The order of the low levels of two electrons on three charges 5/4 (line with spacings R and 5R/4, R = 2.5 bohr)

Two electrons move in the continuum around fixed point charges: X(1), X(2) and X(3) lie on a line in that order, with spacings R and 5R/4, where R = 2.5. In atomic units Ĥ = h₁ + h₂ + 1/r₁₂, with h = −∇²/2 − (5/4)/r_X(1) − (5/4)/r_X(2) − (5/4)/r_X(3). Energies omit the Coulomb energy among the centres, (25/16)/2.5 + (25/16)/3.125 + (25/16)/5.625 ≈ 1.403. The point group is C∞v, of whose rotations about the z axis only multiples of 45° are used to sort the states. Levels are numbered 1¹Σ⁺, 2¹Σ⁺, … in each sector. How much of their order can be proved?

Bounds are rounded outwards (lower ones down, upper ones up). Gaps come from the printed numbers.

The states of h below −0.449 are counted by the eigenvalues above 1 of its Birman–Schwinger kernel. Expanding that in 1155 Sturmians, with a bound on the rest, shows that eigenvalue number 18 is at most 0.969, so there are only 17: 7×σ + 4×π + δ. Gaussian orbitals |i⟩ approximate those, and 5×σ + 3×π + δ more allow for correlation. Bounds on their residuals prove h ≥ Σ eᵢ|i⟩⟨i| − 0.449(1 − P), where P projects on all 30. These are the main ones used below, with their radius about the centre of charge, their mean inverse distance from each kind of centre (which shows where they sit) and their e:

orbital | √⟨r²⟩ | ⟨1/r_X(1)⟩ | ⟨1/r_X(2)⟩ | ⟨1/r_X(3)⟩ | e
1σ | 1.73 | 0.59 | 1.08 | 0.31 | −1.7274
2σ | 2.84 | 0.70 | 0.44 | 0.70 | −1.4516
3σ | 2.87 | 0.61 | 0.60 | 0.77 | −1.3343
1π | 2.85 | 0.34 | 0.45 | 0.28 | −0.8940
4σ | 3.6 | 0.28 | 0.43 | 0.34 | −0.7445

Without repulsion a configuration has its bare energy, the sum of its e. A state with an electron outside P is only known to lie above −1.7274 − 0.449 = −2.1764, a ceiling on every bound from these orbitals. Bazley's projection restores part of the repulsion: by Cauchy–Schwarz, 1/r₁₂ is at least the operator that is (Q r₁₂ Q)⁻¹ on a set Q of configurations and 0 elsewhere, so that replacement lowers every level. Here Q holds all 900 products, and the true Ĥ in the same space gives upper bounds (28 s). Each gap is relative to the level's distance below the one-electron ion at −1.727.

level | leading configuration (uncertified) | its bare energy | lower | upper | gap
1¹Σ⁺ | (1σ)² 66% | −1.7274 − 1.7274 = −3.4548 | −2.950 | −2.939 | 0.91%
1³Σ⁺ | 1σ 2σ 87% | −1.7274 − 1.4516 = −3.1790 | −2.888 | −2.885 | 0.26%
2¹Σ⁺ | 1σ 2σ 66% | −1.7274 − 1.4516 = −3.1790 | −2.803 | −2.793 | 0.94%
2³Σ⁺ | 1σ 3σ 91% | −1.7274 − 1.3343 = −3.0617 | −2.720 | −2.714 | 0.61%
3¹Σ⁺ | (2σ)² 52% | −1.4516 − 1.4516 = −2.9032 | −2.617 | −2.604 | 1.5%
3³Σ⁺ | 2σ 3σ 94% | −1.4516 − 1.3343 = −2.7859 | −2.541 | −2.536 | 0.62%
4¹Σ⁺ | 1σ 3σ 49% | −1.7274 − 1.3343 = −3.0617 | −2.449 | −2.414 | 5.1%
1³Π | 1σ 1π 90% | −1.7274 − 0.8940 = −2.6214 | −2.292 | −2.287 | 0.89%
1¹Π | 1σ 1π 78% | −1.7274 − 0.8940 = −2.6214 | −2.260 | −2.253 | 1.3%
5¹Σ⁺ | 2σ 3σ 30% | −1.4516 − 1.3343 = −2.7859 | −2.224 | −2.198 | 5.5%
4³Σ⁺ | 1σ 4σ 86% | −1.7274 − 0.7445 = −2.4719 | −2.196 | −2.186 | 2.2%

The same calculation puts every other level at −2.181 or above, so exactly 5·1 + 1·2 + 4·3 + 1·6 = 25 states lie lower, counting each level's spin and spatial degeneracy. The proved order is 1¹Σ⁺ < 1³Σ⁺ < 2¹Σ⁺ < 2³Σ⁺ < 3¹Σ⁺ < 3³Σ⁺ < 4¹Σ⁺ < 1³Π < 1¹Π < 5¹Σ⁺ < 4³Σ⁺.

Separate Temple–Lehmann bounds with correlated Gaussians narrow 1¹Σ⁺ to [−2.940774, −2.940579], 1³Σ⁺ to [−2.885250, −2.8852258], 2³Σ⁺ to [−2.714993, −2.714941], 3³Σ⁺ to [−2.536983, −2.536910] and 1³Π to [−2.28958, −2.28844].

Where one configuration makes up at least half of both a triplet and a singlet of the same symmetry, the best of these enclosures test Hund's rule. The means are those of the pure configuration in each spin:

configuration | levels | ⟨r₁₂⟩ | ⟨1/r₁₂⟩ | singlet − triplet | lower level
1σ 2σ | 1³Σ⁺, 2¹Σ⁺ | 3.53, 2.63 | 0.329, 0.522 | [0.0822258, 0.092250] | triplet
1σ 1π | 1³Π, 1¹Π | 3.18, 2.85 | 0.370, 0.454 | [0.02844, 0.03658] | triplet